Boundary terms in a cluster bound for the t–J model on a two-dimensional net with triangles, four-rings, hexagons and four sites per cell at n = 1/4

Spin-½ electrons move on an infinite two-dimensional lattice with sites A, B, C and D in each cell, and the operators c are projected so that no site is doubly occupied. Each cell's bonds, with the far end's cell offset in brackets, are of five types:
  α: A–B, A–B(0,1)
  β: A–C
  γ: A–D, A–D(0,1)
  δ: B–C, C–B(0,1)
  ζ: C–A(1,0)
Coordination numbers are 6 for A, 4 for B and C, and 2 for D.

  H = Σ_bonds [−t T_ij + J(S_i·S_j − (1/4) n_i n_j)],

with T_ij = Σ_σ (c†_iσ c_jσ + h.c.), n_i = n_i↑ + n_i↓ and S_i the spin at i. Here t = 1 and J = 1. There are n = 1/4 electrons per site, or 1 per cell, and e is the ground-state energy per site.

Take the cluster C01 A10 C10 A11 B11 C11 D11 B12, with sites numbered 1 to 8 in that order. Sites are named by position, so B10 is site B of cell (1,0). Which equalities between the means of equivalent operators raise its lower bound on e most, starting from equal weights?

Bounds are rounded outwards (lower ones down, upper ones up). Gaps and percentages come from the printed numbers.

Averaging a ground state over the lattice's symmetries keeps its energy and gives equivalent terms equal means. So if a cluster operator h has the same total coefficient, for each type of term, as one cell of H − μ Σ n_i, then 4e − μ = ⟨h⟩, which is at least the lowest level λ of h over all sectors of particle number and Sᶻ. Each bound has its own best μ, and a cluster's means refer to a mixture of the lowest states of h with the right density. The cluster has the bonds α 25 45 48, β 23 46, γ 27 47, δ 35 56 68, ζ 14. Equal weights give
  h = −(2/3)(T_25 + T_35 + T_45 + T_48 + T_56 + T_68) − 0.5(T_23 + T_46) − (T_14 + T_27 + T_47) + (2/3)(S_2·S_5 + S_3·S_5 + S_4·S_5 + S_4·S_8 + S_5·S_6 + S_6·S_8) − (1/6)(n_2 n_5 + n_3 n_5 + n_4 n_5 + n_4 n_8 + n_5 n_6 + n_6 n_8) + 0.5(S_2·S_3 + S_4·S_6) − 0.125(n_2 n_3 + n_4 n_6) + (S_1·S_4 + S_2·S_7 + S_4·S_7) − 0.25(n_1 n_4 + n_2 n_7 + n_4 n_7) − μ[0.5(n_2 + n_4 + n_5 + n_8) + (1/3)(n_1 + n_3 + n_6) + n_7],
and e ≥ −1.0086 at μ ≈ −1.75. The largest sector has 560 states. Some of the means that should agree are (uncertified)
  T_25 0.525, T_45 0.528, T_48 0.460;
  S_2·S_5 −0.033, S_4·S_5 −0.094, S_4·S_8 −0.029;
  n_2 n_5 0.046, n_4 n_5 0.132, n_4 n_8 0.040;
  T_23 0.402, T_46 0.546;
  S_2·S_3 −0.011, S_4·S_6 −0.071;
  n_2 n_3 0.015, n_4 n_6 0.095;
  T_27 0.355, T_47 0.439;
  n_2 n_7 0.016, n_4 n_7 0.032;
  T_35 0.455, T_56 0.536, T_68 0.415;
  S_3·S_5 −0.018, S_5·S_6 −0.046, S_6·S_8 −0.016;
  n_3 n_5 0.027, n_5 n_6 0.067, n_6 n_8 0.022;
  n_2 0.260, n_4 0.448;
  n_5 0.374, n_8 0.173;
  n_1 0.164, n_3 0.182, n_6 0.312.

Upper bounds come from trial states. Uncorrelated sites, filled at random, have energy −0.03125. A Fermi sea with one fixed spin direction on each site (a net spin of 0.12 per site) gives e ≤ −0.6987. Separate strips holding 15/16 of the bonds, in matrix-product states of bond dimension 120, give e ≤ −0.8024. A gap is the distance from a lower bound to −0.8024, relative to the energy −0.03125 + 0.8024 ≈ 0.7712 gained over the uncorrelated sites.

If operators F and G are equivalent in the lattice, a multiple of F − G may be added to h, and the best one forces ⟨F⟩ = ⟨G⟩. For the five types of operator whose means disagree most, among simple ones on up to three orbitals, imposing just the most violated relation gives
  n_5 − n_8, with mean 0.201: e ≥ −0.9971;
  n_4 − n_2, with mean 0.188: e ≥ −0.9988;
  n_4 T_56 − n_2 T_35, with mean 0.165: e ≥ −0.9952;
  n_6 − n_1, with mean 0.148: e ≥ −1.0035;
  T_46 − T_23, with mean 0.144: e ≥ −1.0040.
Each step below makes such trials and keeps the best, reoptimizing all coefficients. An arrow is a translation, and ~ another symmetry.
step | F | G | their sites | ⟨F⟩, ⟨G⟩ before | both after | lower bound | its rise as a share of the starting gap
1 | n_4 T_56 | n_2 T_35 | A11 B11 C11 ~ A10 C10 B11 | 0.214, 0.049 | 0.126 | −0.9952 | 6.5%
2 | n_5 | n_8 | B11 → B12 | 0.378, 0.151 | 0.278 | −0.9804 | 7.2%
3 | n_6 | n_1 | C11 → C01 | 0.283, 0.159 | 0.228 | −0.9769 | 1.7%
4 | n_4 | n_2 | A11 → A10 | 0.391, 0.321 | 0.364 | −0.9746 | 1.1%
5 | n_4 T_37 | n_2 T_67 | A11 C10 D11 ~ A10 C11 D11 | 0.083, 0.062 | 0.072 | −0.9738 | 0.4%
6 | T_68 | T_56 | C11 B12 ~ B11 C11 | 0.447, 0.412 | 0.428 | −0.9731 | 0.3%
7 | T_18 | T_15 | C01 B12 ~ C01 B11 | 0.426, 0.384 | 0.405 | −0.9724 | 0.3%
8 | n_6 T_48 | n_3 T_25 | C11 A11 B12 → C10 A10 B11 | 0.071, 0.063 | 0.068 | −0.9722 | 0.1%
9 | n_7 T_46 | n_7 T_23 | D11 A11 C11 ~ D11 A10 C10 | 0.047, 0.041 | 0.044 | −0.9721 | 0.05%
10 | n_4 T_35 | n_2 T_56 | A11 C10 B11 ~ A10 B11 C11 | 0.120, 0.112 | 0.116 | −0.9720 | 0.05%
11 | n_8 T_14 | n_5 T_14 | B12 C01 A11 ~ B11 C01 A11 | 0.099, 0.093 | 0.095 | −0.9719 | 0.05%
12 | n_6 T_24 | n_3 T_24 | C11 A10 A11 ~ C10 A10 A11 | 0.092, 0.087 | 0.090 | −0.9718 | 0.05%

Steps 1, 5, 7, 8, 9, 10, 11 and 12 bring in operators that h did not contain. Rounded to three decimals, the final certificate, at μ = −2.079, adds to h
  0.431(n_4 T_56 − n_2 T_35) + 0.819(n_5 − n_8) + 0.278(n_6 − n_1) + 0.097(n_4 − n_2) + 0.243(n_4 T_37 − n_2 T_67) + 0.164(T_68 − T_56) + 0.166(T_18 − T_15) + 0.114(n_6 T_48 − n_3 T_25) + 0.233(n_7 T_46 − n_7 T_23) + 0.248(n_4 T_35 − n_2 T_56) + 0.176(n_8 T_14 − n_5 T_14) + 0.138(n_6 T_24 − n_3 T_24).
With 0, 1, 2, … electrons the lowest levels are about 0.00, −1.14, −1.808, −1.808, −1.67, −1.17, −0.20, 1.49, 3.52. The proved minimum gives e ≥ [−1.8081 − 2.079]/4 ≥ −0.9718.

Optimizing the weights of H's terms imposes 22 relations and gives −0.9723. Whole families, with S_ij = ½ c†_i σ c_j + h.c. (σ being the Pauli matrices), add to that:
family | more relations | lower bound | share of that gap closed
+ n_k T_ij | 40 | −0.9712 | 0.6%
+ S_k·S_ij | 40 | −0.9715 | 0.5%
+ n_k S_i·S_j | 40 | −0.9716 | 0.4%
+ T_ij | 3 | −0.9718 | 0.3%
+ n_k n_i n_j | 11 | −0.9719 | 0.2%
+ n_i n_j | 3 | −0.9721 | 0.1%
+ the families on up to two orbitals together | 9 | −0.9716 | 0.4%
The single families' largest mismatches at the optimized weights are n_5 T_18 0.085 against n_8 T_15 0.076; S_2·S_34 −0.083 against S_4·S_26 −0.092; n_2 S_4·S_6 −0.002 against n_4 S_2·S_3 −0.003; T_18 0.417 against T_15 0.394; n_2 n_3 n_4 0.005 against n_2 n_4 n_6 0.002; n_1 n_5 0.040 against n_1 n_8 0.035.
The family S_i·S_j, with three relations, gains next to nothing alone and has no row.

The gap 0.1692 of the bound −0.9716 splits among the terms of H by the difference of their uncertified means:
term | coefficient per site | mean in the bound | in the best trial state | part of the gap
T_ij on α bonds | −0.5 | 0.4910 | 0.4569 | 0.0171
S_i·S_j on α bonds | 0.5 | −0.0433 | −0.0348 | 0.0043
T_ij on β bonds | −0.25 | 0.4748 | 0.4923 | −0.0044
T_ij on γ bonds | −0.5 | 0.4030 | 0.3112 | 0.0459
S_i·S_j on γ bonds | 0.5 | −0.0170 | −0.0106 | 0.0032
T_ij on δ bonds | −0.5 | 0.4214 | 0.3982 | 0.0116
T_ij on ζ bonds | −0.25 | 0.4819 | 0.1191 | 0.0907
S_i·S_j on ζ bonds | 0.25 | −0.0296 | −0.0059 | 0.0059
n_i n_j on ζ bonds | −0.0625 | 0.0396 | 0.0828 | −0.0027
Six smaller terms, not listed, make up −0.0025. These approximate parts add up to 0.1691.

Result: −0.9712 ≤ e ≤ −0.8024, a gap of 22%. The lower bound comes from adding the family n_k T_ij, by a separate certificate that is not shown. The best mean-field energy found, −0.6987, is too high by 0.1037 to 0.2725.